Exactly solvable pieces for the mixed-spin (1/2, 1) Heisenberg model on a modulated body-centred cubic lattice, J = (−1, 3/4)

Spins 1/2 (A sites) and 1 (B and C sites) sit on an infinite body-centred cubic lattice with a periodic pattern of couplings. Its 3D cell has four sites (A1, A2, B, C), and B(−1,0,0) is B shifted by (−1,0,0) cells. Each cell's 16 bonds form two symmetry classes:
class 1, J₁ = −1: A1–B, A1–B(−1,0,0), A1–B(0,1,0), A1–B(−1,1,0), A2–B, A2–B(−1,0,0), A2–B(0,0,1), A2–B(−1,0,1) (making a connected net)
class 2, J₂ = 3/4: A1–C, A1–C(1,0,0), A1–C(0,0,−1), A1–C(1,0,−1), A2–C, A2–C(1,0,0), A2–C(0,−1,0), A2–C(1,−1,0) (making a connected net)
H = Σ J Sᵢ·Sⱼ counts each bond once, with ħ = 1. Bound the ground-state energy per site, e.

Decimal bounds are rounded outwards (lower ones down, upper ones up). Gaps and percentages come from the printed numbers.

Let cₖ be the mean of ⟨S·S⟩ over class k. The classes have 2 and 2 bonds per site, so e = −2c₁ + (3/2)c₂. An operator inequality on a small piece, averaged over its symmetry copies, constrains c₁ and c₂ in any state. Minimizing e under such constraints gives a lower bound. A piece's sites are numbered as listed, and a sum of spins shares its letter with its quantum number.

Single bonds allow −1 ≤ c₁, c₂ ≤ 1/2 for spins 1/2 and 1, so e ≥ −5/2, with the optimum c = (1/2, −1).

Stars.
(a) On the four-arm star {A1, C, C(1,0,0), C(0,0,−1), C(1,0,−1)}, K = S₂+S₃+S₄+S₅ and T = S₁+K give S₁·K = (1/2)T(T+1) − (1/2)K(K+1) − 3/8, with minimum −5/2 at (K, T) = (4, 7/2) (next −2 at (3, 5/2), then −3/2 at (2, 3/2)). Its four bonds of class 2 give 4c₂ ≥ −5/2, which the last optimum's −4 violates.
By c₁ ≤ 1/2 and (a), e = 2(−c₁) + (3/8)(4c₂) ≥ −1 − 15/16 = −31/16, now at c = (1/2, −5/8).

Complete multipartite pieces.
(b) On the square {A1, A2, C, C(1,0,0)} (opposite corners first), K = S₁+S₂, L = S₃+S₄ and T = K+L give K·L = (1/2)T(T+1) − (1/2)L(L+1) − (1/2)K(K+1), with minimum −3 at (K, L, T) = (1, 2, 1) (next −2 at (1, 1, 0)). Its four bonds of class 2 give 4c₂ ≥ −3, which the last optimum's −5/2 satisfies.
They gain nothing, as c = (1/2, −5/8) still satisfies all 5 inequalities kept for these pieces. The others aren't listed here.

Trial states give upper bounds.
Put C down and A1, A2 and B up in every cell. Then 0 of 8 and 8 of 8 bonds are antiparallel, so c = (1/2, −1/2) and e ≤ −7/4 = −1.75.
On each antiparallel bond, with i up and j down, now apply exp(−2iθ SˣᵢSʸⱼ), and write s = sin θ, u = cos θ. These gates commute, and a partner of spin S shortens a site's mean spin by u^(2S). Summing 2S over a site's partners gives m = 8 (A1, A2, C) and 0 (B). With g = uᵐ⁻¹, a gated bond's ⟨S·S⟩ is multiplied by gᵢgⱼ + s(gᵢ + gⱼ), and any other's by u^(2S) for each partner that its ends don't share:
  c₁ = (1/2)u⁸
  c₂ = −(1/2)u¹⁴ − su⁷
At s = 0.08, c ≈ (0.48732, −0.55625) and e ≤ −1.8090.

Each row keeps the pieces above it, except in the last column. Gaps run from the exact fractions above to the −1.8090 of the gated state, relative to its magnitude.
pieces added | inequalities kept for these pieces (the strongest for each left side) | e ≥ | gap | e ≥ from these and single bonds
single bonds | 4 | −2.5000 | 38% | −2.5000
stars | 7 | −1.9375 | 7.1% | −1.9375
complete multipartite pieces | 5 | −1.9375 | 7.1% | −2.1250
The last column also rests on:
  for complete multipartite pieces, e = 2(−c₁) + (3/8)(4c₂) ≥ −1 − 9/8 = −17/8
Of the inequalities kept in all rows together, ten aren't printed above, as no bound in the table needs them.

So −1.9375 ≤ e ≤ −1.8090. The gated state leaves slack 0.0127 in c₁ ≤ 1/2 and 0.2750 in (a). Multiplied by 2 and 3/8, that is 20% and 80% of the gap of 0.1285. With e ≤ −1.8090, the inequalities above force c₁ ≥ 0.435; −0.625 ≤ c₂ ≤ −0.539. Separable pairs have c₂ ≥ −1/2, so there are entangled bonds in class 2.